Thermal correlation of the spin-½ Heisenberg antiferromagnet on the two-sided comb at T = 6

The infinite two-sided comb has sites A, B and C in each cell (x). The bonds are A–A(1), A–B, A–C and their translates, where a bare letter means cell 0. Each site has Pauli matrices σ = (X, Y, Z), and H is the sum of σᵢ·σⱼ over bonds. Bound ⟨Z₁Z₂⟩, where spin 1 is on A and spin 2 is on A(1), in any equilibrium state at temperature T = 6 that has all of H's symmetries.

Bounds are rounded outwards (lower ones down, upper ones up), unless marked "about". Gaps come from the printed numbers.

In equilibrium no local operator a can lower the free energy, which gives the energy–entropy balance ⟨a†[H,a]⟩/T ≥ ⟨a†a⟩ ln(⟨a†a⟩/⟨aa†⟩). The right side is convex, and so at least its tangent (1 + t)⟨a†a⟩ − c⟨aa†⟩ whenever c ≥ eᵗ.

Number the nearby sites 3 = A(−1), 4 = B, 5 = C, 6 = A(2), 7 = B(1), 8 = C(1). Then [H, Z₁] = −2iY₁X₂ − 2iY₁X₃ + 2iX₁Y₂ + 2iX₁Y₃ − 2iY₁X₄ + 2iX₁Y₄ − 2iY₁X₅ + 2iX₁Y₅, and so on. Symmetry, with complex conjugation, reduces the averages needed below to m₁ = ⟨Z₁Z₂⟩, m₂ = ⟨Z₁Z₄⟩, m₃ = ⟨Z₂Z₃⟩ and m₄ = ⟨Z₂Z₄⟩. Each inequality is scaled to whole numbers.

For a lower bound:
a = X₂ − X₁ − iY₁Z₂ + iZ₁Y₂ has ⟨a†a⟩ = 4 − 12m₁, ⟨aa†⟩ = 4 + 4m₁ and ⟨a†[H,a]⟩ = 16 − 72m₁ − 48m₂ + 24m₃ + 48m₄, and with t = 2, c = 15/2 gives 31 + 81m₁ − 12m₂ + 6m₃ + 12m₄ ≥ 0.
The positive operator (1 + X₂X₄)(1 + X₁X₄) gives 1 + m₁ + m₂ + m₄ ≥ 0.
The positive operator (1 − X₂X₄)(1 − Y₂Y₄) gives 1 − 3m₄ ≥ 0.
The positive operator (1 − X₂X₃)(1 − Y₂Y₃) gives 1 − 3m₃ ≥ 0.
Added with weights 1, 12, 8, 2, these make 53 + 93m₁ ≥ 0. So m₁ ≥ −53/93, about −0.570.

For an upper bound:
a = X₂ − X₁ + iY₁Z₂ − iZ₁Y₂ has ⟨a†a⟩ = 4 + 4m₁, ⟨aa†⟩ = 4 − 12m₁ and ⟨a†[H,a]⟩ = −16 − 40m₁ − 48m₂ − 8m₃ − 16m₄, and with t = 1, c = 11/4 gives 1 − 143m₁ − 24m₂ − 4m₃ − 8m₄ ≥ 0.
The positive operator (1 + X₂X₄)(1 + X₁X₄) gives 1 + m₁ + m₂ + m₄ ≥ 0.
Added with weights 1, 6, these make 7 − 137m₁ − 18m₂ − 4m₃ − 2m₄ ≥ 0. As no m exceeds 1 in size, m₁ ≤ 31/137, about 0.226.

Imposing this for every a on k connected sites, at 12 equally spaced t up to ±1.375, with stationarity and positive density matrices on k + 1 sites, is a semidefinite program. Gaps are relative to the size of a 14-site cluster's uncertified −0.17.
k | shapes of k sites | unknown averages | m₁ ≥ | m₁ ≤ | gap | time
1 | 2 | 2 | −1.000 | 0.334 | 785% | 0.09 s
2 | 2 | 5 | −0.471 | −0.0005 | 277% | 0.2 s
3 | 3 | 31 | −0.328 | −0.056 | 160% | 1 s

At k = 3, the range is [−0.667, 0.334] without the balance inequalities, [−0.652, 0.002] with only the negative t, [−0.328, −0.048] with only the positive t, and [−0.333, −0.053] with four t up to ±1.125. Leaving out stationarity gives [−0.330, −0.056]. At other temperatures, with the t spaced to suit, it is [−0.052, −0.035] at T = 24, [−0.126, −0.056] at T = 12, [−0.596, 0.003] at T = 3 and [−0.648, 0.009] at T = 3/2.